How a Zeeman field on C5 polarizes the rest of 1,3,4-thiadiazole

1,3,4-Thiadiazole, C₂H₂N₂S, is the planar ring S–CH–N–N–CH, numbered 1 to 5 in that order. The ring atoms lie on a circle in the yz plane, with z pointing from its centre to S1 and numbers increasing from +z towards +y, and outside bonds are radial. Its bonds, and their symmetric copies, are S1–C2 = 1.73, C2–N3 = 1.31, N3–N4 = 1.34 and C–H = 1.09 Å. Ĥ is the Coulomb Hamiltonian of 6 π electrons (38 more are frozen) in 5 orbitals: π₁² π₂² π₃² of Hartree–Fock (RHF) in cc-pVDZ, and the 2 virtual π combinations closest to the STO-3G space. Its rounded integrals define a finite-basis problem, not the continuum one. Energies are in Eh, with totals counted from E(RHF) = −583.271 Eh. The Fock levels are π₁ −0.598 (25% each on N3 and N4), π₂ −0.404 (68% on S1), π₃ −0.392 (33% each on C2 and C5), π₄ 0.179 (33% each on C2 and C5) and π₅ 0.290 (33% each on N3 and N4). Percentages are uncertified weights of orbitals on atoms and, below, of vectors in excitations i → a of the RHF determinant (only the largest are listed).

ψ is the lowest of 28 ¹A₁ states (in C₂v), with energy E₀. Let O_b be the π spin S_z on atom b, in Löwdin-orthogonalized projections of the valence STO-3G functions. Adding −εO_a to Ĥ, where a is C5, changes ⟨O_b⟩ by εR_b to first order. Bound R_b, first when b is C2. Bounds are rounded outwards. Widths are taken from the printed bounds; other table entries, intermediate steps and diagnostics use unrounded values.

As an exception, the self-response's ratio to the uncoupled one comes from the printed numbers. Its range is rounded outwards.

R_b = 2⟨f|K⁻¹|g⟩, where K = Ĥ − E₀, and f and g are O_aψ and O_bψ, both triplets. An untimed diagonalization, then verified, supplies ψ and the gap in K ⪰ Δ for each symmetry in which f has a part:
symmetry | states | lowest state | Δ | f consists of | ‖f‖ | ‖g‖ | ⟨f, g⟩
³A₁ | 21 | 42% π₃ → π₅ | 0.250 | 49% π₃ → π₅ and 46% π₁ → π₄ | 0.2628 | 0.2628 | 0.0691
³B₂ | 24 | 83% π₃ → π₄ | 0.200 | 74% π₃ → π₄ and 21% π₁ → π₅ | 0.3053 | 0.3053 | −0.0932

For any x and y, with residuals r = f − Kx and s = g − Ky, J = ⟨f, y⟩ + ⟨x, s⟩ is off by ⟨r|K⁻¹|s⟩. As ‖2K⁻¹ − 1/Δ‖ ≤ 1/Δ, R_b lies in 2J + (⟨r, s⟩ ± ‖r‖‖s‖)/Δ, summed over symmetries (Barnsley–Robinson). With x = y = 0 this is (0.06907 ± 0.2628×0.2628)/0.250 + (−0.09324 ± 0.3053×0.3053)/0.200 ≈ [−0.94, 0.56]. Taking x = f/ω, with f's mean excitation energy ω = 0.299 and 0.225, and y likewise, gives −0.3652 + (0.004104 ± 0.06406×0.06406)/0.250 + (−0.01460 ± 0.1208×0.1208)/0.200 ≈ [−0.52, −0.33]. Later rows make J stationary in larger spaces: the span of O_cψ over all atoms c, or excitations of the determinant. Widths are relative to the uncertified R_b = −0.406.
x and y | dimension | ms | 2J | centre shift | ± | R_b | relative width | R_a
x = y = 0 | 0 | 1 | 0 | −0.19 | 0.742 | [−0.94, 0.56] | 369% | [0.00, 1.49]
x ∝ f, y ∝ g | 2 | 1 | −0.365 | −0.057 | 0.089 | [−0.52, −0.33] | 47% | [1.28, 1.47]
span of all O_cψ | 4 | 1 | −0.356 | −0.063 | 0.083 | [−0.51, −0.33] | 44% | [1.29, 1.47]
singles | 6 | 1 | −0.32 | −0.221 | 0.474 | [−1.02, −0.06] | 236% | [1.12, 2.08]
up to doubles | 24 | 1 | −0.33 | −0.198 | 0.394 | [−0.93, −0.13] | 197% | [1.19, 1.99]
up to triples | 42 | 1 | −0.40558 | −0.00229 | 0.00415 | [−0.4121, −0.4037] | 2.1% | [1.3636, 1.3719]

The 4 vectors made from the correlated ψ give an interval 4.4 times narrower than the 24 excitations of the determinant.

For all atoms, beside the uncertified sum over uncoupled RHF orbitals:
b | bonds from C5 | ⟨f, g⟩ | uncoupled | x ∝ f, y ∝ g | span of all O_cψ | up to triples | first of all the trial spaces to fix the sign
C5 | 0 | 0.1623 | 0.378 | [1.28, 1.47] | [1.29, 1.47] | [1.3636, 1.3719] | x ∝ f, y ∝ g
S1 | 1 | −0.0272 | −0.072 | [−0.149, −0.116] | [−0.141, −0.116] | [−0.1295, −0.1280] | x ∝ f, y ∝ g
N4 | 1 | −0.1219 | −0.237 | [−1.16, −0.95] | [−1.16, −0.98] | [−1.0569, −1.0519] | x ∝ f, y ∝ g
C2 | 2 | −0.0242 | −0.068 | [−0.52, −0.33] | [−0.51, −0.33] | [−0.4121, −0.4037] | x ∝ f, y ∝ g
N3 | 2 | 0.0110 | −0.002 | [0.12, 0.32] | [0.15, 0.32] | [0.2207, 0.2258] | x ∝ f, y ∝ g

Alternation of the sign with the number of bonds provably fails at C2. The uncoupled estimate has the wrong sign at N3. By the best bounds on R_a, the self-response is 3.60 to 3.63 times the uncoupled one.